From density inequalities to an energy bound: Tm⁴²⁺

Tm⁴²⁺ (cobalt-like thulium) has 27 electrons and a fixed nucleus, with H = Σᵢ(−½∇ᵢ² − 69/rᵢ) + W (continuum, nonrelativistic, atomic units), where W sums 1/rᵢⱼ over 351 pairs. A state with density ρ has kinetic energy T ≥ K∫ρ^(5/3) with K = 2.235 (Lieb–Thirring, with Frank, Hundertmark, Jex and Nam's constant), and ⟨W⟩ ≥ D(ρ) − C∫ρ^(4/3) with C = 1.68 (Lieb–Oxford), where D is the Hartree energy. Use them to bound Tm⁴²⁺'s lowest energy E.

Bounds are rounded outwards (lower ones down, upper ones up). Gaps and percentages come from the printed numbers.

The Hartree–Fock determinant [Ar] 3d⁹ ²D gives E ≤ −11749. It has T = 11749 against K∫ρ^(5/3) = 8660, and a repulsion 198 below its Hartree energy against the allowance C∫ρ^(4/3) = 425 (ρ spherically averaged). So Lieb–Thirring gives away 3089, or 26% of T, and Lieb–Oxford 227.

Without W, Lieb–Thirring gives E ≥ −1.471 × 69² × 27^(1/3) ≥ −21011, where the exact shells give −69²(2/2 + 8/8 + 17/18) ≥ −14019. To keep W, use D(ρ) ≥ ∫Vρ − D(σ), which drops D(ρ − σ) ≥ 0. Here σ is a sum of Gaussians of charges q and radii a, with the potential V = Σq erf(r/a)/r. Then E ≥ 27μ − D(σ) + ∫min[Kρ^(5/3) − Cρ^(4/3) − (69/r − V + μ)ρ], minimized over ρ at each point. With (q, a) = (0.31, 0.0036), (1.9, 0.017), (6.9, 0.052), (17.9, 0.14) and μ = −120, E ≥ −18379. That is still 4360 below the bare shells.

Instead, apply Lieb–Thirring only to a share ε of T, just to tame the concave term, and keep the rest exact. As f(ρ) = εKρ^(5/3) − Cρ^(4/3) ≥ −C²ρ/(4εK), that costs about εT + 27C²/(4εK) = 11749ε + 8.52/ε, which suggests ε ≈ 0.027. The full bound is best at ε = 0.026, which leaves 27 electrons in h = −0.487∇² − 69/r + V − C²/(0.104K), a shift of about 12.1. Then (q, a) = (1.3, 0.013), (6.1, 0.054), (19.5, 0.17) gives D(σ) ≤ 2300.46 (the unrounded sum of self-energies near 51.9, 275, 892 and cross terms near 161, 168, 752) and, per electron, the lower bounds 1s² −2141.32, 2s² −413.81, 2p⁶ −398.60, 3s² −152.51, 3p⁶ −145.92, 3d⁹ −134.04, so E ≥ −9888.76 − 2300.46 ≥ −12190.

A better line under f is a tangent to its convex envelope g, taken at the local value of σ: f(ρ) ≥ g(σ) + g′(σ)(ρ − σ). For ε = 0.035, g = f above ρ = (C/(2εK))³ = 1238, where the determinant has about 7.6 electrons. Now h = −0.4825∇² − 69/r + V + g′(σ), with (q, a) = (0.16, 0.0065), (1.3, 0.015), (6.2, 0.056), (19.3, 0.17). The tables give its terms at a few radii (adding V's parts as rounded), and then its filled levels beside the unscreened ones.

r | σ | V | g′(σ)
0.01 | 61000 | 16 + 85 + 124 + 128 = 353 | 114
0.02 | 18000 | 8 + 61 + 120 + 128 = 317 | 30.8
0.05 | 3500 | 3 + 26 + 98 + 125 = 252 | −3.96
0.1 | 760 | 2 + 13 + 61 + 115 = 191 | −9.02
0.2 | 177 | 0.8 + 6.5 + 31.0 + 87.2 = 125.5 | −9.02
0.5 | 0.123 | 0.3 + 2.6 + 12.4 + 38.6 = 53.9 | −9.02

subshell | electrons | −69²/(1.93n²) | determinant's orbital energy | level ≥
1s | 2 | −2467 | −2118 | −2092.29
2s | 2 | −617 | −409 | −407.95
2p | 6 | −617 | −393 | −395.02
3s | 2 | −274 | −145 | −149.20
3p | 6 | −274 | −138 | −143.14
3d | 9 | −274 | −126 | −131.80

With D(σ) ≤ 2326.33 (the unrounded sum of self-energies near 1.57, 44.9, 274, 874 and cross terms near 14.4, 19.9, 20.5, 157, 166, 754) and ∫[σg′(σ) − g(σ)] ≤ 91.12, E ≥ −9714.04 − 2326.33 − 91.12 ≥ −12132. Other shares, with σ refitted, give:

ε | constant shift: E ≥ | tangent: E ≥ | gain
0.009 | −12606 | −12605 | 1
0.02 | −12215 | −12196 | 19
0.07 | −12545 | −12210 | 335
0.1 | −12922 | −12307 | 615

Evaluating each step in the determinant splits the gap (uncertified):

step | constant, ε = 0.026 | tangent, ε = 0.035
Lieb–Oxford | 227.0 | 227.0
Lieb–Thirring on εT | 80.3 | 108.1
replacing f by a line | 127.9 | 43.2
D(ρ − σ) | 0.3 | 0.6
the rest (orbital relaxation, mesh and rounding) | 5.5 | 4.1

The pointwise, constant and tangent bounds miss the determinant by 56%, 3.8% and 3.3% of its energy. In the last, Lieb–Oxford causes 59% of the gap. The bound −12132 closes 83% of the bare shells' gap. Onsager's smearing, which needs no share of T, gives the best bound, E ≥ −11931. The pointwise, constant and tangent bounds took 0.5, 0.9 and 5 seconds, but the constant one started from the σ of Onsager's bound, which took 4.